The π population of C6 in 3-cyanopyrrole from density matrices under an energy cap

3-Cyanopyrrole, C₅H₄N₂, is the planar ring NH–CH–C(CN)–CH–CH, numbered 1 to 5 in that order, with C6–N7 on C3. The ring atoms lie on a circle in the yz plane, with z pointing from its centre to N1 and numbers increasing from +z towards +y, and outside bonds are radial. It has N1–C2 = 1.36, C2–C3 = 1.39, C3–C4 = 1.43, C4–C5 = 1.38, C5–N1 = 1.37, C3–C6 = 1.42, C6–N7 = 1.16, N–H = 1.01 and C–H = 1.09 Å. Ĥ is the Coulomb Hamiltonian of 8 π electrons (40 more are frozen) in 7 orbitals: π₁² π₂² π₃² π₄² of Hartree–Fock (RHF) in cc-pVDZ, and the 3 virtual π combinations closest to the STO-3G space. Its rounded integrals define a finite-basis problem, not the continuum one. Energies are in mEh, with totals counted from E(RHF) = −300.572 Eh. The Fock levels are π₁ −604 (44% on N1), π₂ −489 (41% on C6), π₃ −367 (34% on C4), π₄ −323 (33% each on C2 and C5), π₅ 223 (39% on C2), π₆ 286 (42% on C5) and π₇ 444 (35% on C6). Percentages are uncertified weights of orbitals on atoms and, below, of vectors in excitations i → a of the RHF determinant (only the largest are listed).

ψ is the lowest of 490 ¹A′ states (in Cs), and A is the π population of C6, the number of electrons in its atomic orbital. Operators are projected on these states. Atomic orbitals are the valence STO-3G functions, projected on the active orbitals and Löwdin-orthogonalized. Enclose ⟨A⟩ in ψ by semidefinite programs over the 665 elements of the one- and two-electron density matrices, given the electron number N, the spin S and an upper bound U on the energy. Bounds are rounded outwards. Widths are taken from the printed bounds; other table entries, intermediate steps and diagnostics use unrounded values.

The one-electron matrix of A has the rounded eigenvalues 0 (×6), 1. Filling the unrounded ones from either end with 4 pairs gives A₋ = 0 ≤ A ≤ A₊ = 2. Shell by shell, RHF gives 2×0.0207 (π₁) + 2×0.4106 (π₂) + 2×0.0270 (π₃) + 2×0.0040 (π₄) ≈ 0.92. Every state has ⟨O†O⟩ ≥ 0 for O ~ aa (D), a†a† (Q) and a†a (G), and ⟨O†O + OO†⟩ ≥ 0 for aaa (T1). For O ~ a†a that keep its spin and spatial symmetry, the eigenstate ψ also obeys 21 Brillouin equations ⟨[Ĥ, O]⟩ = 0 (B) and, being the lowest, stability, ⟨[O†, [Ĥ, O]]⟩ ≥ 0 (St). So ⟨A⟩ lies between the extremes of A over all density matrices that pass these tests and have ⟨Ĥ⟩ ≤ U; no gap is needed. With U = −72.02, from full CI, verified dual solutions give these intervals, whose widths are in units of 0.0182, the distance from RHF's 0.9245 to the uncertified true 0.9427:
conditions | largest block | seconds | energy ≥ | ⟨A⟩ | width
D and occupations ≤ 2 | 28 | 1.1 | −2185 | [A₋, A₊] | 110
DQ | 28 | 1.9 | −161 | [0.53, 1.39] | 47
DQG | 49 | 4.1 | −79.0 | [0.82, 1.08] | 14
DQG + B | 49 | 3.8 | −79.0 | [0.926, 0.973] | 2.6
DQG + T1 | 112 | 12 | −73.5 | [0.88, 1.01] | 7.1
DQG + T1 + B | 112 | 11 | −73.5 | [0.935, 0.954] | 1.0

B removes 82% of the DQG width. It cannot raise the energy bound, since the relaxed set is closed under orbital rotations. T1 takes the distance from that bound to U from 6.98 to 1.48, for which a square-root law predicts a width of 0.26×√(1.48/6.98) ≈ 0.12; it is 0.13. Keeping occupations between 0 and 2, DQG + B gives [0.919, 0.989] without D, [0.88, 1.02] without Q and [0.83, 1.19] without G.

On states of this N and S, with the squares O†O sorted by O's spin, the DQG certificates read, with rounded multipliers, A − 0.82 ⪰ 0.00904(U − Ĥ) + squares, whose mean in ψ includes 50% from singlet G, 17% from triplet G and 16% from singlet Q; and 1.08 − A ⪰ 0.00899(U − Ĥ) + squares, whose mean in ψ includes 35% from singlet G, 35% from singlet Q and 16% from triplet G. DQG's extreme one-electron density matrices (uncertified) differ most in:
element | of A | at the minimum | in ψ | at the maximum
π₂–π₇ | 0.377 | −0.084 | 0.008 | 0.097
π₂–π₅ | 0.236 | −0.048 | 0.005 | 0.084
π₂–π₆ | 0.153 | −0.036 | 0.002 | 0.046
π₁–π₇ | 0.085 | −0.017 | 0.002 | 0.024
The minimum has |⟨[Ĥ, O]⟩| = 160 for the rotation of π₂ into π₇, and a violated doublet T1 condition, led by a(π₃) a(π₅) a(π₇). The maximum has |⟨[Ĥ, O]⟩| = 160 for the rotation of π₂ into π₇, and a violated doublet T1 condition, led by a(π₂) a(π₂) a(π₇).

Looser caps give these intervals, beside the extremes over genuine states under the same cap:
cap U | all ¹A′ states (uncertified) | DQG | DQG + B | DQG + B + St
none | – | [A₋, A₊] | [0.01, A₊] | [0.40, 1.65]
0 (RHF) | [0.54, 1.35] | [0.52, 1.37] | [0.84, 1.09] | [0.84, 1.09]
−68.4 (CISD) | [0.85, 1.03] | [0.79, 1.11] | [0.921, 0.981] | [0.921, 0.981]
−72.02 (full CI) | [0.9388, 0.9466] | [0.82, 1.08] | [0.926, 0.973] | [0.926, 0.973]

Under the RHF and CISD caps, DQG + B gives a narrower interval than perfect knowledge of which density matrices belong to states would. With no cap, B and St leave 62% of DQG's interval, and B alone 99.5%. The RHF value, 0.9245, is first excluded by DQG + B, and DQG + T1 + B proves that correlation in this space raises ⟨A⟩ by 0.010 to 0.030.